Proving the ground-state spin of a seven-site cluster with 12 bonds as the repulsion varies

The seven sites have one orbital each, and the 12 bonds are 1–2–3–4, 1–4, 1–5, 1–7, 2–4, 2–5, 2–6, 2–7, 3–5 and 3–6. The Hamiltonian is H = −Σ tᵢⱼhᵢⱼ + U Σ nᵢ↑nᵢ↓, where hᵢⱼ = Σσ (c†ᵢσ cⱼσ + h.c.) hops along a bond. The hopping tᵢⱼ is −0.5 on 1–7 and 3–6, and −1 on the other bonds.

E(S) is the finite model's lowest energy with nine electrons and total spin S. Which spin is lowest at each point of 1.5 ≤ U ≤ 16?

Lower bounds are rounded down, intervals where the spin is proved are rounded inwards, and those that contain a crossing outwards. Percentages come from the printed intervals.

The one-electron levels are −2.152, −1.747, −0.500, 0, 0.336, 0.500 and 3.564, so nine free electrons leave an open shell, with one in the orbital at 0.336. Values on a grid prove nothing in between, but each E is a minimum of functions linear in U, and so is concave. It therefore lies above the chord through any two lower bounds, between their points, and below the straight line ⟨H(U)⟩ of any one trial state, whose slope is that state's number of doubly occupied sites. The lower bounds below come from verified Cholesky factorizations (the numbers of multiplets are 490 for S = 1/2 and 224 for S = 3/2; 1 s in all), and the lines from the lowest state at each point, rounded upwards.

U | E(1/2) ≥ | line above E(1/2) | E(3/2) ≥ | line above E(3/2) | other spins ≥
1.5 | −4.3533 | −8.2165 + 2.5756U | −4.2606 | −7.8744 + 2.4093U | −0.8997
3 | −0.7050 | −7.6215 + 2.3056U | −0.7266 | −7.6469 + 2.3069U | 2.1003
4 | 1.5692 | −7.4139 + 2.2458U | 1.5521 | −7.4573 + 2.2524U | 4.1003
5 | 3.7914 | −7.2118 + 2.2007U | 3.7817 | −7.2602 + 2.2085U | 6.1003
6 | 5.9739 | −7.0212 + 2.1659U | 5.9719 | −7.0676 + 2.1733U | 8.1003
7 | 8.1257 | −6.8452 + 2.1388U | 8.1306 | −6.8862 + 2.1453U | 10.1003
8 | 10.2533 | −6.6846 + 2.1173U | 10.2643 | −6.7189 + 2.123U | 12.1003
10 | 14.4545 | −6.4075 + 2.0863U | 14.4753 | −6.4282 + 2.0904U | 16.1003
12 | 18.6050 | −6.1817 + 2.0656U | 18.6329 | −6.1906 + 2.0687U | 20.1003
16 | 26.8128 | −5.8444 + 2.0411U | 26.8502 | −5.8359 + 2.0429U | 28.1003

The lines above E(1/2) from U = 12 and 16 meet at U ≈ 13.76735, at a height of 22.2561. The nearest rival chord, under E(3/2), is at 22.2636 there and clears both ends too, so S = 1/2 on that whole interval. Between U = 10 and 8, the chord under E(3/2) minus the line −6.4075 + 2.0863U above E(1/2) goes from 0.0198 to −0.0186, which gives S = 1/2 from 10 down to 8.97. Between U = 5 and 6, the chord under E(1/2) minus the line −7.2602 + 2.2085U above E(3/2) goes from 0.0091 to −0.0169, which gives S = 3/2 from 5 up to 5.35. The points were chosen one at a time, each near the middle of a long stretch that was still open. Using every interval's chords and the lines from its two ends, they decide this much:

point added | proved | share of the range left open
1.5 and 16 | S = 1/2 on (1.5, 1.71) and (15.65, 16) | 96%
8 | S = 1/2 on (1.5, 1.77), (7.92, 8.23) and (14.85, 16) | 88%
12 | S = 1/2 on (1.5, 1.77), (7.92, 8.41) and (10.97, 16) | 60%
4 | S = 1/2 on (1.5, 1.86), (7.83, 8.41) and (10.97, 16); S = 3/2 on (3.86, 4.2) | 56%
6 | S = 1/2 on (1.5, 1.86), (7.64, 8.41) and (10.97, 16); S = 3/2 on (3.86, 4.33) and (5.95, 6.05) | 54%
10 | S = 1/2 on (1.5, 1.86), (7.64, 8.88) and (8.97, 16); S = 3/2 on (3.86, 4.33) and (5.95, 6.05) | 37%
3 | S = 1/2 on (1.5, 1.92), (7.64, 8.88) and (8.97, 16); S = 3/2 on (2.84, 4.33) and (5.95, 6.05) | 29%
5 | S = 1/2 on (1.5, 1.92), (7.64, 8.88) and (8.97, 16); S = 3/2 on (2.84, 5.35) and (5.82, 6.05) | 21%
7 | S = 1/2 on (1.5, 1.92), (6.79, 8.88) and (8.97, 16); S = 3/2 on (2.84, 5.35) and (5.82, 6.07) | 15%

The doublet and the quartet cross somewhere in 1.92 ≤ U ≤ 2.84. The quartet and the doublet cross somewhere in 6.07 ≤ U ≤ 6.79. At U = 6 their lines' slopes are 2.1733 and 2.1659, so raising U favours the doublet.